Lowest level of a nonomino with attractive walls

· A B ·
C D E ·
F G H I

In the union of these 9 unit squares, a particle has the energy ∫|∇ψ|² + ∮αψ², so that ∂ψ/∂n + αψ = 0 on the boundary. Here α = −1 on every wall. Bound the lowest eigenvalue λ, in the continuum. How does λ respond to a change of one wall?

Bounds are rounded outwards (lower ones down, upper ones up). Gaps come from the printed bounds.

A constant ψ gives λ ≤ (−1×14)/9 = −14/9. Along a straight run of squares, the energy per unit probability is at least the lowest level of an interval with the same length and end coefficients.

direction | runs | length | α at the ends | level ≥
along x | AB | 2 | −1, −1 | −1.440
along x | CDE | 3 | −1, −1 | −1.170
along x | FGHI | 4 | −1, −1 | −1.067
along y | ADG, BEH | 3 | −1, −1 | −1.170
along y | CF | 2 | −1, −1 | −1.440
along y | I | 1 | −1, −1 | −2.383

No square's two runs are cheaper than I's, so slicing gives λ ≥ −3.45.

From above, try a piecewise bilinear ψ with these corner values:

 ·  1  1  1  ·
 1  0  0  1  ·
 0  0  1  4 19
 1  1  2  7 19

Summed over A to I, ∫|∇ψ|² = (6 + 4 + 4 + 4 + 52 + 6 + 12 + 124 + 1116)/6 = 664/3 and ∫ψ² = (12 + 22 + 4 + 4 + 106 + 12 + 42 + 502 + 5958)/36 = 3331/18. The integral of ψ² is 730 where α = −1. So λ ≤ −9156/3331 ≤ −2.748.

Hersch's method gives each shared edge its own number p, and adds p∫ψ² over that edge to the energy on one side and −p∫ψ² on the other, which changes nothing in total. Each square then separates into intervals with these Robin coefficients at their ends (α at walls), and λ is at least the lowest square's level. The table gives each interval's two coefficients and its ground state, with rounded constants and coordinates measured within the square, and adds up the exact levels, each rounded down.

square | x ends: ground state | y ends: ground state | level ≥
A | (−1, −0.4): cosh(1.31(1−x) − 0.31) | (0, −1): cosh(1.20y) | −1.726 − 1.440 = −3.166
B | (0.4, −1): cosh(1.11x + 0.38) | (−0.7, −1): cosh(1.42y − 0.54) | −1.228 − 2.012 = −3.240
C | (−1, −0.1): cosh(1.23(1−x) − 0.082) | (−0.4, −1): cosh(1.31y − 0.31) | −1.503 − 1.726 = −3.229
D | (0.1, −1.2): cosh(1.35x + 0.074) | (−0.9, 0): cosh(1.12(1−y)) | −1.818 − 1.247 = −3.065
E | (1.2, −1): sinh(0.970x + 1.1) | (−1.4, 0.7): cosh(1.45(1−y) + 0.52) | −0.941 − 2.116 = −3.057
F | (−1, −0.7): cosh(1.42(1−x) − 0.54) | (−1, 0.4): cosh(1.11(1−y) + 0.38) | −2.012 − 1.228 = −3.240
G | (0.7, −1.4): cosh(1.45x + 0.52) | (−1, 0.9): cosh(1.02(1−y) + 1.4) | −2.116 − 1.033 = −3.149
H | (1.4, −1.5): cosh(1.51x + 1.7) | (−1, 1.4): sinh(0.942(1−y) + 0.82) | −2.267 − 0.889 = −3.156
I | (1.5, −1): sinh(0.929x + 0.72) | (−1, −1): cosh(1.54y − 0.77) | −0.864 − 2.383 = −3.247

Hence λ ≥ −3.247, set by I. Subdividing tightens this. Each row below uses the optimal p on its grid for the lower bound, and Rayleigh–Ritz with piecewise biquadratic functions for the upper one. Graded parts grow as 1:3:5:… from both ends.

parts per side | numbers p | functions | lower | upper | gap/(−upper) | time
1 | 11 | 51 | −3.238 | −3.186 | 1.6% | 4 ms
2 equal | 58 | 173 | −3.215 | −3.194 | 0.66% | 10 ms
4 graded | 260 | 633 | −3.2035 | −3.1981 | 0.17% | 20 ms
8 graded | 1096 | 2417 | −3.2002 | −3.1987 | 0.047% | 60 ms
16 graded | 4496 | 9441 | −3.19920 | −3.19884 | 0.011% | 0.3 s

With a single wall changed, the same two methods give these enclosures of λ, for seven of the eight walls.

wall | α | lower | upper
right of BE | −1 → 0 | −3.179 | −3.177
left of A | −1 → 0 | −3.199 | −3.198
right of I | −1 → 0 | −2.465 | −2.463
bottom of FGHI | −1 → 0 | −2.385 | −2.384
top of AB | −1 → 0 | −3.199 | −3.197
top of C | −1 → 0 | −3.200 | −3.198
top of I | −1 → 0 | −2.494 | −2.493